Weighted clusters for a Kitaev-type model in a field on the star lattice, K = (1, 1), h = 0.4

Spins 1/2 with Pauli matrices σ = (X, Y, Z) sit on the infinite star lattice (3.12²). Its 2D cell has 18 sites (A1 to A18), and A16(1,−1) is A16 shifted by (1,−1) cells. Each cell's 27 bonds form two symmetry classes:
class 1, K₁ = 1: x-bonds A1–A10, A3–A4, A7–A12, A9–A13, A11–A17, A14–A16; y-bonds A1–A2, A3–A5, A6–A12, A8–A9, A11–A18, A14–A15; z-bonds A2–A10, A4–A5, A6–A7, A8–A13, A15–A16, A17–A18 (making triangles)
class 2, K₂ = 1: x-bonds A2–A6, A5–A8, A15–A18; y-bonds A4–A16(1,−1), A7–A13(0,1), A10–A17(1,0); z-bonds A1–A3, A9–A11, A12–A14 (making dimers)
H = Σ K σᵞᵢσᵞⱼ − h Σ (Xᵢ + Yᵢ + Zᵢ) counts each bond once, with h = 0.4. Here γ is the bond's own axis. Bound the ground-state energy per site, e.

Bounds are rounded outwards (lower ones down, upper ones up), and the levels in the term-by-term sum down. Unless stated otherwise, gaps and percentages come from the printed numbers.

Let k₁, k₂ be the means of ⟨σᵞσᵞ⟩ over each class and m that of ⟨X + Y + Z⟩ over the sites. Then e = k₁ + 0.5 k₂ − 0.4 m. A symmetry that permutes the bonds' axes permutes X, Y and Z with them, by a rotation that includes time reversal if the permutation is odd. One bond is diagonal in Bell states, with levels −1, −1, 1, 1. X + Y + Z is ±√3. Term by term, e ≥ −(3/2) × 1 − 0.6929 = −2.1929.

Any state bounds e from above. These repeat a unit along the given cell vectors, perhaps with commuting or disjoint gates on top, so that interval arithmetic can evaluate them on the infinite lattice.
optimized unit | repeated by | e ≤
18 unentangled spins | (1,0) (0,1) | −0.62 + 10⁻⁶
18 spins with 27 commuting gates exp(−iθSᶻSᶻ), one a bond, in local axes | (1,0) (0,1) | −0.8106
one 12-site and one 6-site cluster | (1,0) (0,1) | −0.8356
one 12-site and one 6-site cluster joined by three 4-site and two 3-site gates | (1,0) (0,1) | −0.8652

For Anderson's cluster bound, spread one cell's total couplings, 18 for k₁, 9 for k₂ and −7.2 for m, over the matching terms in a cluster, to make an operator W. Averaged over its symmetry copies, ⟨W⟩ = 18e in the ground state, so e ≥ λ/18 for its lowest eigenvalue λ. The weights can be tuned, and other terms added with weights that cancel over equivalent places, since neither changes that average. These are five of 24 clusters tried with tuned weights, each the best trade-off of bound and simplicity in its size range, except IV, picked as a weaker contrast:
I, A1 with two of its three neighbours and two further sites: A1, A2, A10, A6, A17(1,0)
II, a class-2 bond with its four neighbours and one further site: A2, A6, A1, A10, A7, A12, A3
III, A1 with its three neighbours and four further sites: A1, A3, A2, A10, A4, A5, A6, A17(1,0)
IV, a class-1 bond with two of its three neighbours and four further sites: A1, A10, A3, A17(1,0), A5, A18(1,0), A8, A15(1,0)
V, a class-2 bond with its four neighbours and four further sites: A2, A6, A1, A7, A10, A12, A3, A14, A13(0,1), A17(1,0)

The table has certified lower bounds on e, with the number of free weights in brackets. The gap is from a row's best bound to the best trial state's energy, relative to that energy's magnitude, 0.8652.
cluster | sites | bonds by class | equal weights | tuned weights | added one- and two-site terms | added three-site terms | gap | seconds
I | 5 | 3+2 | −1.0762 | −1.0476 (3) | −0.9337 (31) | −0.9307 (78) | 7.6% | 0.8
II | 7 | 6+2 | −1.0316 | −1.0077 (12) | −0.9165 (159) | not run | 5.9% | 8
III | 8 | 6+3 | −1.0253 | −0.9947 (8) | −0.9037 (91) | not run | 4.4% | 8
IV | 8 | 3+4 | −1.2891 | −1.2115 (5) | −1.1098 (78) | not run | 28% | 8
V | 10 | 6+5 | −1.0391 | −0.9816 (4) | −0.8963 (53) | not run | 3.6% | 12
On V, tuned weights close 33% of the gap from −1.0391 and added one- and two-site terms 49%. The 7 sites of II beat the 8 of IV by 0.1933.

Number the sites of V from 1 to 10. Each row's terms share its weight evenly.
for | terms | equal weight | mean in a ground state of that W | tuned weight
k₁ | 1–3, 1–5, 2–4, 2–6 | 12 | −0.544 | 12.5
k₁ | 3–5, 4–6 | 6 | −0.523 | 5.5
k₂ | 1–2 | 1.8 | −0.247 | 3.8
k₂ | 3–7, 4–9, 5–10, 6–8 | 7.2 | −0.377 | 5.2
m | 1, 2 | −1.44 | 0.500 | −1.9
m | 3, 4, 5, 6 | −2.88 | 0.301 | −3.9
m | 7, 8, 9, 10 | −2.88 | 1.489 | −1.4
Equal weights let m be 0.301 on site 3 but 1.489 on the equivalent site 7. Tuning gives these two terms the weights −0.98 and −0.35, and both means become 0.693 in a mixture of the tuned W's lowest states. With these rounded weights, interval Cholesky factorization proves W ≥ −17.6695, so e ≥ −0.9817. The table's −0.9816 comes from a separate certificate, with the weights tuned to seven decimals.

That optimum still tells apart operators that the lattice makes equivalent. Added terms equalize the sets (a), (b) and (c) in turn, each the best of up to four tried, using seven of the 49 further free weights.
set | added terms | mean just before its turn | weight
(a) | Y₁, Y₂, Z₁, Z₂ | 0.297 | 0.97
(a) | X₃, X₄, X₅, X₆ | 0.144 | −1.42
(a) | Y₃, Y₆, Z₄, Z₅ | −0.005 | −2.4
(a) | X₇, X₈, X₉, X₁₀ | 0.573 | 1.43
(a) | Y₇, Y₈, Z₉, Z₁₀ | 0.574 | 1.42
(b) | X₁Y₉, X₁Z₈, X₂Y₁₀, X₂Z₇ | 0.366 | −0.42
(b) | Z₈Y₉, Z₇Y₁₀ | 0.869 | 0.42
(c) | X₁Y₄, X₁Z₆, X₂Y₅, X₂Z₃ | −0.200 | −0.49
(c) | X₁Y₁₀, X₁Z₇, X₂Y₉, X₂Z₈ | −0.244 | −0.08
(c) | Y₄Z₈, Y₅Z₇, Z₆Y₉, Z₃Y₁₀ | −0.160 | 0.57
The seven earlier weights are now 13.06, 4.94, 4.39, 4.61, −3.25, −2.52, −1.43. With this rounding, W ≥ −16.1875, so e ≥ −0.8994, a gain of 0.0823. With unrounded weights, the three steps bring 94%, 5% and 1% of the gain. The table's −0.8963 comes from a separate certificate, with all 53 free weights tuned to seven decimals.

The best lower bound is the table's entry for V with added one- and two-site terms, whose certificate isn't printed. So −0.8963 ≤ e ≤ −0.8652, which is 0.2452 to 0.2763 below the unentangled state's −0.62.
uncertified mean | optimum of cluster V | best trial state | difference × coefficient in e
k₁ | −0.4797 | −0.5014 | −0.0217
k₂ | −0.4449 | −0.2867 | 0.0791
m | 0.4852 | 0.5511 | −0.0264
The last column adds up to 0.0310, which differs from cluster V's gap of 0.0311 owing to rounding.

Retuning cluster III, without added terms, at other values of h gives these bounds, beside its uncertified means:
h | e ≥ | k₁ | k₂ | m
0 | −0.8078 | −0.51 | −0.60 | −0.004
0.2 | −0.8752 | −0.49 | −0.58 | 0.49
0.6 | −1.1526 | −0.39 | −0.47 | 0.88
0.8 | −1.3479 | −0.30 | −0.38 | 1.07
1.2 | −1.8466 | −0.09 | −0.15 | 1.40
Used as a trial state at another h, the original ground state has energy e + (−m)(h − 0.4), which can't be below that row's bound. Since e ≤ −0.8652, h = 0.8 gives m ≤ (−1.3479 + 0.8652)/(−0.4) ≤ 1.207 and h = 0 gives m ≥ (−0.8078 + 0.8652)/0.4 ≥ 0.143.